Temple's bound for an excited level of He₆H¹²⁺ as a piece of the square lattice

Nuclei 1–7, of charges 2, 2, 2, 1, 2, 2, 2, are fixed in the xy plane at (0,0), (0,1), (1,1), (2,1), (3,1), (4,0) and (4,1), in units of 0.8. An electron in ℝ³, at distances r₁, …, r₇ from them, has H = −½Δ − 2/r₁ − 2/r₂ − 2/r₃ − 1/r₄ − 2/r₅ − 2/r₆ − 2/r₇ in atomic units. We enclose the lowest level E that transforms like z under C₂v, about the centroid, from a trial function's mean ⟨H⟩ and variance σ².

Bounds are rounded outwards (lower ones down, upper ones up), and gaps come from the printed numbers. Each basis's ⟨H⟩ and Eckart's numerator are rounded up, and ρ and Eckart's denominator down.

The point group C₂v makes the sites within {1,6}, {2,7} and {3,5} equivalent. The distances, which the sums use unrounded, are
site | to 1 | to 2 | to 3 | to 4 | to 5 | to 6 | to 7 | others' charge/distance, summed
1 | 0 | 0.8 | 1.13 | 1.79 | 2.53 | 3.2 | 3.30 | 6.85
2 | 0.8 | 0 | 0.8 | 1.6 | 2.4 | 3.30 | 3.2 | 7.69
3 | 1.13 | 0.8 | 0 | 0.8 | 1.6 | 2.53 | 2.4 | 8.39
4 | 1.79 | 1.6 | 0.8 | 0 | 0.8 | 1.79 | 1.6 | 9.74

All trial functions below have E's symmetry. If ρ is at most the next level of that symmetry, then ⟨(H−E)(H−ρ)⟩ ≥ 0, so E ≥ ⟨H⟩ − σ²/(ρ − ⟨H⟩) once ⟨H⟩ < ρ. Birman–Schwinger with N Sturmian shells on each of the 7 sites and a bounded tail certifies these floors under the first three such levels:
N | lowest | second | third | time
2 | −11.5 | −10.9 | −10.5 | 20 ms
4 | −7.49 | −6.24 | −5.60 | 20 ms
6 | −6.86 | −5.42 | −4.95 | 50 ms
8 | −6.76 | −5.18 | −4.86 | 0.1 s
12 | −6.74 | −5.11 | −4.83 | 3.8 s
13 | −6.738 | −5.106 | −4.829 | 3.5 s
So take ρ = −5.11.

Now give each site Gaussians with exponents 0.05×2.5ʲ, j = 0–16 for p, 0–7 for d and 2–5 for f, and keep their combinations of that symmetry; the interval integrals take 17 s. Temple uses the Ritz vector, and Lehmann's bound is Temple's maximized over the basis, which grows in j or in angular momentum, whichever gives the smaller σ². The split is the percentage of σ² within 0.05 of a site, from 0.05 to 0.5, and beyond 0.5 (uncertified).
basis | size | ⟨H⟩ | σ² ≤ | split | Temple | Lehmann | its gap/(−E)
p, j≤4 | 20 | −6.699 | 0.343 | 1/58/41 | −6.92 | −6.86 | 2.4%
p, j≤6 | 28 | −6.7085 | 0.139 | 2/28/70 | −6.796 | −6.763 | 0.81%
pd, j≤6 | 77 | −6.7352 | 0.0285 | 9/63/28 | −6.753 | −6.751 | 0.23%
pd, j≤8 | 92 | −6.73528 | 0.0115 | 7/26/67 | −6.7424 | −6.7413 | 0.089%
pdf, j≤8 | 136 | −6.73599 | 0.00203 | 48/27/25 | −6.7373 | −6.7372 | 0.018%
pdf, j≤11 | 148 | −6.735997 | 0.000648 | 3/21/76 | −6.73640 | −6.73634 | 0.0051%
pdf, j≤16 | 168 | −6.735997 | 0.000637 | 1/21/78 | −6.73639 | −6.73632 | 0.0048%
In the last row Temple's bound is 0.000637/1.63 ≈ 0.00039 under ⟨H⟩, and beats the Sturmian floor −6.738.

Raising the top exponent from 76 to 1192 divides σ² by 3.1 and lifts Temple's bound by 0.00090, while the unrounded ⟨H⟩ moves by 1×10⁻⁶. In the row p, j≤6, Lehmann's vector cuts Temple's error, measured from −6.735997, 2.2-fold although only 86% of it is the wanted state; 14% is the last row's second Ritz state, at −5.10.

Leaving out some of the 168 functions moves the two unrounded bounds as follows:
left out | ⟨H⟩ rises by | Lehmann falls by
j>8 | 1.3×10⁻⁶ | 0.00081
exponents up to 0.125 | 5.9×10⁻⁶ | 3.0×10⁻⁵
d | 0.0049 | 0.0059
f | 0.00071 | 0.0042
those on {1,6} | 0.0024 | 0.0032
those on {2,7} | 0.0015 | 0.0047
those on {3,5} | 0.0061 | 0.084
those on {4} | 0.00055 | 0.0057

The second level's floor from N = 2, −10.9, is under E itself and can't serve as ρ. With ρ = −6.24 from N = 4, Temple's last gap would be 0.0013 in place of 0.00039. Lehmann's method with two levels under ρ = −4.83 gives E ≥ −6.73627. Its floor for the second level of this symmetry, with the second Ritz value, puts that level in [−5.1010, −5.0993], which is [1.6349, 1.6370] above E. By Eckart's inequality, at most (⟨H⟩ − E)/(ρ − E) ≤ 0.00028/1.62 ≤ 0.00018 of the last Ritz vector's squared norm lies outside the true state. Altogether −6.73627 ≤ E ≤ −6.735997.